Is there a gap in a qutrit chain with the moves 11 ↔ 20 and 12 ↔ 21?

Each site of an infinite chain has the states |0⟩, |1⟩, |2⟩, and H = Σhᵢ, where hᵢ acts on 2 consecutive sites as P₁ + P₂ + P₃, with orthogonal projectors on
P₁: 3|11⟩ − |20⟩
P₂: |12⟩ − 2|21⟩
P₃: |02⟩
Bound Δ, the infimum of the positive spectrum over all finite defects and domain walls between zero-energy states.

All bounds are rounded outwards (lower ones down, upper ones up). The percentage width comes from the printed bounds, as does the percentage after “at least”, which is rounded down.

The moves conserve the count N(1) + 2N(2). Up to period 3, the repeating patterns on which no term acts are 0, 2, 01 and 001.

Upper bounds. H maps a finite defect in such patterns only to other shapes and positions of it, and any positive level among these is at least Δ (z is the Bloch phase per step, tried at ±1). A search of hundreds of defects for low levels gave these examples:
- …000 2 000… and …000 11 000… form a closed class, which stays in place. On it 10H = [[11,−3], [−3,9]]. Here the lowest level is (10 − √10)/10 ≤ 0.6838.
- …222 1 222… only hops, in steps of 1. On it 5H = 5 − 2z − 2z⁻¹. At z = 1 this is 1/5.
- …000 12 000…, …000 21 000…, …000 111 000… and …000 201 000… form a closed class, which stays in place. On it 10H = [[3,−4,−3,0], [−4,18,0,0], [−3,0,18,−3], [0,0,−3,11]]. Here the lowest level is (10 − √73)/10 ≤ 0.1456.
- …222 001001… reaches more than 1000 shapes. Keeping 3, 10, 40, 200, 1000 of them, always adding the narrowest neighbour (widths up to 3, 4, 5, 7, 8), and minimizing ⟨H²⟩/⟨H⟩, which ignores zero modes, gives Δ ≤ 0.0549, 0.0429, 0.04219, 0.04212, 0.04212.

On 3 sites, h₁+h₂ splits the strings on which it acts into connected classes:
002 (and 2 more with this spectrum): 1
011 020: [[9,−3], [−3,11]]/10, characteristic polynomial 10x² − 20x + 9, eigenvalues (10 − √10)/10, (10 + √10)/10
012 021: [[1,−2], [−2,9]]/5, characteristic polynomial 5x² − 10x + 1, eigenvalues (5 − 2√5)/5, (5 + 2√5)/5
110 200: [[9,−3], [−3,1]]/10, eigenvalues 0, 1
111 120 201 210: [[18,−3,−3,0], [−3,3,0,−4], [−3,0,1,0], [0,−4,0,8]]/10, characteristic polynomial x(x − 1)(100x² − 200x + 17), eigenvalues 0, (10 − √83)/10, 1, (10 + √83)/10
112 121 202 211 220: [[11,−4,−3,0,0], [−4,10,0,−4,0], [−3,0,11,0,0], [0,−4,0,17,−3], [0,0,0,−3,1]]/10, characteristic polynomial (x − 1)(625x⁴ − 2500x³ + 3025x² − 1050x + 36), eigenvalues 0.0384, 0.515, 1, 1.49, …
122 212 221: [[1,−2,0], [−2,5,−2], [0,−2,4]]/5, eigenvalues 0, 3/5, 7/5

Lower bounds. Let εₘ be the least nonzero level of m consecutive terms with open ends. Terms more than 1 apart commute, so their products are ≥ 0, and ‖h‖ ≤ 1. Squaring the block and adding its translates, as Knabe did, then gives Δ ≥ (mεₘ − 1)/(m − 1), which no length below makes positive. More flexibly, a semidefinite program makes Σᵢⱼhᵢhⱼ/(m − |i − j|) − γΣhᵢ/m + Y⊗1 − 1⊗Y ≥ 0 on the block, where Y acts on the excited states of m − 1 terms, within each class of strings that they connect. Over all translates Y cancels and only distant products are missing, so H² ≥ γH and Δ ≥ γ.
m | largest matrix | εₘ ≥ | in the class of | unknowns in Y | γ | seconds
2 | 5 | 0.0384 | 112 | 3 | fails (≈ −0.82) | 0.03
3 | 12 | 0.0272 | 1112 | 34 | fails (≈ −0.033) | 0.07
4 | 30 | 0.0272 | 11111 | 237 | 0.0380 | 0.4
5 | 76 | 0.0272 | 111110 | 1526 | 0.04154 | 3
6 | 196 | 0.0272 | 1111100 | – | not run | 0.2

What mattered at m = 5. Each version of that inequality is limited by a worst block state (uncertified), whose products at distance 0, 1, … add up to about the best γ, in units of its energy. With Y = 0 it has 50, 50, <1, ≈0, ≈0% of its energy on successive terms (averaged over degenerate states), whereas Y forces equal shares.
version | % of its energy in the leading parts of h | products by distance | γ
Y = 0 | P₂: 59, P₁: 40, the rest: 1 | 1.000, −1.202, ≈0, ≈0, ≈0 | none
no products beyond distance 1 | P₁: 72, P₂: 28, the rest: <1 | 1.000, −1.285 | none
full | P₂: 59, P₁: 41, the rest: <1 | 1.0000, −1.0100, 0.0488, 0.0026, 0.0001 | 0.04154

So 0.04154 ≤ Δ ≤ 0.04212, a width of 1.4% of the upper bound. The level ε₆ ≤ 0.0273, with 13, 59, 28, <1, ≈0, ≈0% of its energy on successive terms (averaged over its degenerate states), lies at least 34% below Δ: the ends put it inside the bulk gap.